The 3pσ level of ClNa²⁷⁺ at R = 0.3 bohr

An electron in ℝ³ has H = −½Δ − 17/r_A − 11/r_B in atomic units, with A and B fixed 0.3 apart. In ξ = (r_A+r_B)/0.3 and η = (r_B−r_A)/0.3, 3pσ has axial angular momentum m = 0, one node in ξ and one node in η. We enclose the 3pσ eigenvalue E.

Bounds are rounded outwards (lower ones down, upper ones up). Gaps and percentages come from the printed numbers, unless stated otherwise.

At R = 0 the level is the 3p state of charge 28, at −392/9. 2sσ and 3pσ never cross, so at large R they end at −289/8 (n = 2 on A) and −289/18 (n = 3 on A), 3pσ with parabolic numbers n₁ = 1, n₂ = 1.

With E = −(200/9)p², 2r_Ar_B(H−E) splits into
X = −∂(ξ²−1)∂ + p²(ξ²−1) − 8.4ξ on ξ > 1 and Y = −∂(1−η²)∂ + p²(1−η²) − 1.8η on |η| < 1.
Let α be X's second eigenvalue, and β Y's second. Both grow with p, and they cancel at the p of 3pσ. So any p and λ with α ≥ λ ≥ −β prove E ≥ −(200/9)p², and the reverse inequalities prove the reverse.

For a lower bound take p = 1.43 and λ = −3.24, and put ν = 8.4/2p = 420/143 and x = 2.86(ξ−1). Expand in Laguerre functions, f = e^(−x/2) Σ cₖLₖ(x). X is the diagonal 5.72(k+1/2) − ν(ν−1) − 8.4, plus D†D with D = x d/dx + x/2 − 277/143. D†D is a sum of squares that link neighbouring k. Dropping the squares that reach k ≥ 3 can only lower X + 3.24. It leaves a diagonal tail ≥ 9.17 and this form, exact in the proof and rounded here:
−7.989c₀² − 2.269c₁² + 3.451c₂² + (1.937c₀ + c₁)² + (0.9371c₁ + 2c₂)².
Gaussian elimination, here and below on the exact form, gives the pivots −4.24 (c₀), 0.494 (c₁), 0.346 (c₂). Each negative one counts an eigenvalue under λ, and with one negative pivot, α ≥ −3.24.

On series Σ (2l+1)uₗPₗ(η) of Legendre polynomials, Y − 3.24 has the form Σ [(2l+1)(l²+l−5.04)uₗ² + 1.8(l+1)(uₗ−uₗ₊₁)² + 2.0449(l+1)(l+2)(uₗ−uₗ₊₂)²/(2l+3)]. Dropping the squares that reach l ≥ 5 leaves a tail ≥ 24.96 and this symmetric 5×5 band matrix:
l | diagonal | to l+1 | to l+2 | pivot
0 | −1.877 | −1.8 | −1.363 | −1.88
1 | −1.266 | −3.6 | −2.454 | 0.460
2 | 18.67 | −5.4 | −3.506 | 8.24
3 | 63.77 | −7.2 | – | 13.0
4 | 145.3 | – | – | 127
With one negative pivot, β ≥ 3.24 and E ≥ −(200/9)(1.43)² ≥ −45.45.

For an upper bound keep every square, but set the coefficients with k ≥ 3 or l ≥ 5 to zero, which can only raise α and β. At p = 1.42, λ = −3.3 and ν = 210/71, X + 3.3 gives
−8.051c₀² − 2.371c₁² + 3.309c₂² + (1.958c₀ + c₁)² + (0.9577c₁ + 2c₂)² + (−0.04225c₂)²,
with pivots −4.22 (c₀), 0.455 (c₁), −0.744 (c₂), so α < −3.3. Y − 3.3 gives Σ [(2l+1)(l²+l−5.1)uₗ² + 1.8(l+1)(uₗ−uₗ₊₁)² + 2.0164(l+1)(l+2)(uₗ−uₗ₊₂)²/(2l+3)]:
l | diagonal | to l+1 | to l+2 | pivot
0 | −1.956 | −1.8 | −1.344 | −1.96
1 | −1.480 | −3.6 | −2.420 | 0.176
2 | 18.30 | −5.4 | −3.457 | −12.4
3 | 67.80 | −7.2 | – | 150
4 | 159.3 | – | – | 160
With 2 negative pivots, β < 3.3 and E < −44.80.

Keeping N Laguerre and L Legendre terms, and tuning p, gives these bounds on E. The spreads are the distances between the two bounds on α, and on β, at the true p.
N | L | α spread | β spread | lower | upper | gap/(−E) | time
0 | 0 | – | – | −76.0 | none | – | 5 ms
3 | 3 | 0.0002 | 0.6 | −48.1 | −45.1 | 6.6% | 9 ms
3 | 5 | 0.0002 | 0.003 | −45.311 | −45.296 | 0.033% | 8 ms
3 | 7 | 0.0002 | 1×10⁻⁶ | −45.29758 | −45.29672 | 0.0019% | 9 ms
4 | 7 | 5×10⁻⁶ | 1×10⁻⁶ | −45.297149 | −45.297117 | 7.1×10⁻⁵% | 6 ms
5 | 9 | 3×10⁻⁷ | 1×10⁻¹⁰ | −45.2971303 | −45.2971287 | 3.5×10⁻⁶% | 6 ms
The first row, with no squares, solves 6p + 4.2/p − 17.64/p² = 8.2. With long cuts but one whole group of squares omitted, the bound is −58.1 without 1.8(1−η) (28% too low), −54.9 without D†D (21% too low) and −51.2 without p²(1−η²) (13% too low).

Uncertified, the eigenfunctions of X and Y for 3pσ have ⟨ξ⟩ = 1.997, ⟨ξ²⟩ = 4.996, ⟨η⟩ = −0.364 and ⟨η²⟩ = 0.512. So ⟨1/r_A⟩ = (20/3)(1.997 − 0.364)/(4.996 − 0.512) = 2.43, ⟨1/r_B⟩ = (20/3)(1.997 + 0.364)/(4.996 − 0.512) = 3.51. Their unrounded values give ⟨−½Δ⟩ = 34.6 and, by the virial theorem, dE/dR = 36.

Changing the number of η nodes from 1, cuts that reach a gap of 0.01% before rounding give:
level | ξ, η nodes | p | N | L | E
2sσ | 1, 0 | 1.6 | 4 | 6 | [−59.652, −59.650]
3pσ | 1, 1 | 1.4 | 3 | 6 | [−45.298, −45.296]
4dσ | 1, 2 | 1.1 | 5 | 6 | [−29.248, −29.245]
5fσ | 1, 3 | 0.86 | 5 | 7 | [−16.498, −16.497]
6gσ | 1, 4 | 0.71 | 6 | 7 | [−11.076, −11.074]